Ground-state bootstrap of a loop of three Josephson junctions

Superconducting islands 1 and 2 and the ground, 0, are joined by the junctions 1–0, 1–2 (area 0.75, flux phase π) and 2–0 (area 0.75). A junction of the default area, 1, has capacitance C and Josephson energy 3, in units of e²/2C. H = 4nᵀc⁻¹n + V, where c is the capacitance matrix in units of C, nⱼ = −i ∂/∂φⱼ counts Cooper pairs, with no cut-off, and
  V = −3 cos φ₁ − 2.25 cos φ₂ + 2.25 cos(φ₁ − φ₂).
Bound the ground energy E₀ on both sides.

Bounds, including derived ones, are rounded outwards (lower ones down, upper ones up). Gaps and growth factors come from the printed numbers.

Here c = [1.75, −0.75; −0.75, 1.5], so the charging energy is (96n₁² + 96n₁n₂ + 112n₂²)/33. The ground state is invariant under (φ₁, φ₂) → (−φ₁, −φ₂). For an angle θ, write i[H, θ] = 2κm with [θ, m] = i, and V′ = i[m, V]. The stationarity of m sin tθ is the recursion 2κt⟨m cos tθ m⟩ = ⟨V′ sin tθ⟩ − ½κt³⟨cos tθ⟩. For instance, at t = 1:
  θ = φ₁: κ = 32/11, m = n₁ + 0.5n₂, V′ = 3 sin φ₁ + 1.125 sin φ₂ − 1.125 sin(φ₁ − φ₂)
    ⟨m cos θ m⟩ = (264 − 256⟨cos φ₁⟩ − 99⟨cos φ₂⟩ − 264⟨cos 2φ₁⟩ − 99⟨cos(φ₁ + φ₂)⟩ + 99⟨cos(φ₁ − φ₂)⟩ + 99⟨cos(2φ₁ − φ₂)⟩)/1024
  θ = φ₁ − φ₂: κ = 112/33, m = (3n₁ − 4n₂)/7, V′ = (36 sin φ₁ − 36 sin φ₂ − 63 sin(φ₁ − φ₂))/28
    ⟨m cos θ m⟩ = (−2079 + 1188⟨cos φ₁⟩ + 1188⟨cos φ₂⟩ − 3136⟨cos(φ₁ − φ₂)⟩ − 1188⟨cos(2φ₁ − φ₂)⟩ − 1188⟨cos(φ₁ − 2φ₂)⟩ + 2079⟨cos(2φ₁ − 2φ₂)⟩)/12544
  θ = φ₂: κ = 112/33, m = (3n₁ + 7n₂)/7, V′ = (36 sin φ₁ + 63 sin φ₂ + 36 sin(φ₁ − φ₂))/28
    ⟨m cos θ m⟩ = (2079 − 1188⟨cos φ₁⟩ − 3136⟨cos φ₂⟩ − 1188⟨cos(φ₁ + φ₂)⟩ + 1188⟨cos(φ₁ − φ₂)⟩ − 2079⟨cos 2φ₂⟩ + 1188⟨cos(φ₁ − 2φ₂)⟩)/12544

For a real periodic F, H is the local energy ε = (H exp F)/exp F plus a positive form in the operators ∂ⱼ − ∂ⱼF. Take
  F = 0.55 cos φ₁ + 0.36 cos φ₂ − 0.36 cos(φ₁ − φ₂)
  ∂₁F = −0.55 sin φ₁ + 0.36 sin(φ₁ − φ₂)
  ∂₂F = −0.36 sin φ₂ − 0.36 sin(φ₁ − φ₂)
  ε = (−24196 − 31588 cos φ₁ − 20355 cos φ₂ + 12100 cos 2φ₁ + 7920 cos(φ₁ + φ₂) + 20355 cos(φ₁ − φ₂) + 6048 cos 2φ₂ − 7920 cos(2φ₁ − φ₂) − 6912 cos(φ₁ − 2φ₂) + 6048 cos(2φ₁ − 2φ₂))/27500
A sum of squares proves ε ≥ −1.82, so E₀ ≥ −1.82.

At level L, an operator O combines products of up to L of V's exponentials, and of up to L − 1 with one nⱼ. Every state has ⟨O†O⟩ ≥ 0, and the ground state is stationary and has ⟨O†[H, O]⟩ ≥ 0 too. The least and greatest ⟨H⟩ that they allow bound E₀, by exactly checked semidefinite duals. The gap is from the lower bound to the best trial energy, relative to the energy gained from V, −E₀ ≈ 1.53.

L | operators | lower, from ⟨O†O⟩ alone | lower | upper | gap | seconds
1 | 9 | −1.98 | −1.72 | none | 0.13 | 0.1
2 | 33 | −1.549 | −1.5300 | −0.26 | 8.2×10⁻⁴ | 0.2
3 | 75 | −1.5302 | −1.5287403 | −0.55 | 1.4×10⁻⁶ | 3

Trial states give E₀ ≤ −1.27 (a product state) and E₀ ≤ −1.5287381 (all |nⱼ| ≤ 15). The bootstrap's upper bound can't pass about −0.98, the ground energy with n shifted by (0, 0.5), whose commutators are the same. With constraints left out at level 2:

restriction | lower | distance from the best trial energy grows by
only multiples of one term's angle | −1.5322 | ×2.7
⟨O†[H, O]⟩ ≥ 0 only at level 1, stationarity kept | −1.547 | ×14
no product of two exponentials | −1.560 | ×25
no new operator uses φ₁ − φ₂ | −1.545 | ×13
no new operator uses φ₂ | −1.545 | ×13

The constraints bound other means too. The last two columns are uncertified.

mean of | certified at level 2, with ⟨H⟩ ≤ the trial energy | an optimum of ⟨O†O⟩ ≥ 0 at level 1 | product state
cos φ₁ | [0.467, 0.494] | 0.51 | 0.56
cos(φ₁ − φ₂) | [−0.190, −0.170] | −0.25 | 0.15
cos φ₂ | [0.170, 0.190] | 0.25 | 0.27
n₁² | [0.192, 0.208] | 0.17 | 0.19
n₁n₂ | [−0.0394, −0.0337] | −0.043 | 0 within 10⁻⁴
n₂² | [0.0691, 0.0761] | 0.086 | 0.038

O = −sin φ₁ + 0.9 sin φ₂ − 0.9 sin(φ₁ − φ₂) has zero mean, ⟨O[H, O]⟩ ≤ 5.139 and ⟨O²⟩ ≥ 2.256, so E₁ − E₀ ≤ 2.278 (diagonalization gives 2.111). With a flux phase of 0 on junction 1–2 instead, level 2 and a trial state put E₀ in [−3.0803, −3.0711], lower by at least 1.54. With a flux phase of π/2 on junction 1–2 instead, level 2 and a trial state put E₀ in [−2.4820, −2.4766], lower by at least 0.947. Second-order perturbation theory gives −3.04, which is provably too low. The harmonic approximation min V + ½Σω, with min V ≈ −3.844 and ω ≈ 3.00, 3.87, gives −0.409, which is provably too high.